Lower bounds from spin-reflection positivity for a sawtooth ring of 7 triangles in the attractive Hubbard model

The 14 sites have one orbital each, and the 21 bonds are 1–2–…–7, 1–7, 1–8, 1–9, 2–8, 2–10, 3–10, 3–11, 4–11, 4–12, 5–12, 5–13, 6–13, 6–14, 7–9 and 7–14. The Hamiltonian is H = −t Σ hᵢⱼ + U Σ nᵢ↑nᵢ↓, where hᵢⱼ = Σσ (c†ᵢσ cⱼσ + h.c.) hops along a bond. Here t = 1 and U = −1, so energies are in units of t.

E(N) is the lowest energy of this finite lattice model with N electrons. We certify E(4) and its even neighbours.

Bounds are rounded outwards (lower ones down, upper ones up), unless marked ≈. Differences and percentages come from the printed numbers, and errors marked < are rounded up.

Every multiplet of 4 electrons has a state with two of each spin. Its amplitudes form a 91×91 matrix W, indexed by the up and down occupations a and b. H acts as L(W) = TW + WT + D∘W, where T is the one-body operator for two spinless fermions, ∘ multiplies entries and D(a, b) = −a·b. So D is minus a Gram matrix.

Replacing a Hermitian W by |W| can't raise that term and changes no other, so some lowest state has W₀ ⪰ 0 (Lieb). If W ≻ 0 and L(W) ⪰ eW, then E(4) tr(W₀W) = tr(W₀L(W)) ≥ e tr(W₀W). This matrix form of Barta's bound needs only 91×91 factorizations for 8,281 amplitudes. The one-electron levels are −3.236, −2.530 (twice), −1.044 (twice), −0.104 (twice), 1.236, 1.283 (twice), 1.489 (twice) and 1.906 (twice). W = 1 has L(W) = 2T − 2, so the lowest two give e ≈ 2×(−5.766) − 2 = −13.532. The best determinant found gives −11.90830 and a converged Lanczos vector −12.00349. Errors below are measured from the latter, as shares of the correlation energy between the two, 0.09519.

The matrix exp(−βT) is a number-projected BCS state, and multiplying its entries by exp(−gD), a Gutzwiller factor, keeps it positive. With tr W² = 1 and δ = 10⁻⁷ added to the diagonal, the largest e and the Rayleigh quotient bracket E(4) (a dash is below −100):

β | g = 0 | g = 0.05 | g = 0.1 | g = 0.2 | g = 0.3
0.3 | [−12.53, −8.2] | [−12.55, −8.0] | [−12.58, −7.8] | [−12.63, −7.4] | [−12.68, −7.0]
0.5 | [−12.28, −10.3] | [−12.30, −10.2] | [−12.32, −10.0] | [−12.37, −9.7] | [−12.42, −9.3]
0.7 | [−12.17, −11.27] | [−12.18, −11.21] | [−12.20, −11.13] | [−12.24, −10.9] | [−12.28, −10.6]
1.5 | [–, −11.913] | [−32, −11.931] | [−14.1, −11.935] | [−12.078, −11.90] | [−12.12, −11.80]
3 | [–, −11.952] | [−40, −11.978] | [−21.0, −11.993] | [−16.5, −11.985] | [−14.6, −11.922]
10 | [–, −11.940] | [−58, −11.967] | [−36, −11.984] | [−24, −11.982] | [−19.1, −11.927]

The best lower bound here, at β = 1.5 and g = 0.2, errs by 78%, and the best upper bound, at β = 3 and g = 0.1, by 11%. The latter state's own lower bound is worse than that of W = 1. Lanczos vectors grown from W = 1 needn't be positive, so δ is tuned for their lower bounds.

steps | least eigenvalue of W | δ | E(4) ≥ | error | E(4) ≤ | error
4 | −0.04 | 0.1 | −12.32 | 333% | −11.204 | 840%
8 | −0.004 | 0.03 | −12.19 | 196% | −11.984 | 20%
12 | −5×10⁻⁵ | 0.003 | −12.0101 | 6.9% | −12.00343 | 0.063%
16 | 5×10⁻⁵ | 3×10⁻⁵ | −12.00361 | 0.13% | −12.00349 | <0.02%

After 37 Lanczos steps, W's eigenvalues begin 0.702, 0.702, 0.079, 0.039 and 0.039. With δ = 10⁻⁷ it proves −12.00351 ≤ E(4) ≤ −12.00349, in 0.01 s. Other sectors go the same way.

N | size of W | free electrons | E(N) ≥ | E(N) ≤ | E(N) − E(N − 2)
2 | 14 | −6.472 | −6.5797 | −6.5796 | –
4 | 91 | −11.532 | −12.0036 | −12.0034 | [−5.4240, −5.4237]
6 | 364 | −16.592 | −17.4006 | −17.4005 | [−5.3972, −5.3969]
8 | 1001 | −18.680 | −20.0985 | −20.0984 | [−2.6980, −2.6978]

So at N = 4 the next pair costs 0.0265 to 0.0271 more than the last, against 0.000 for free electrons.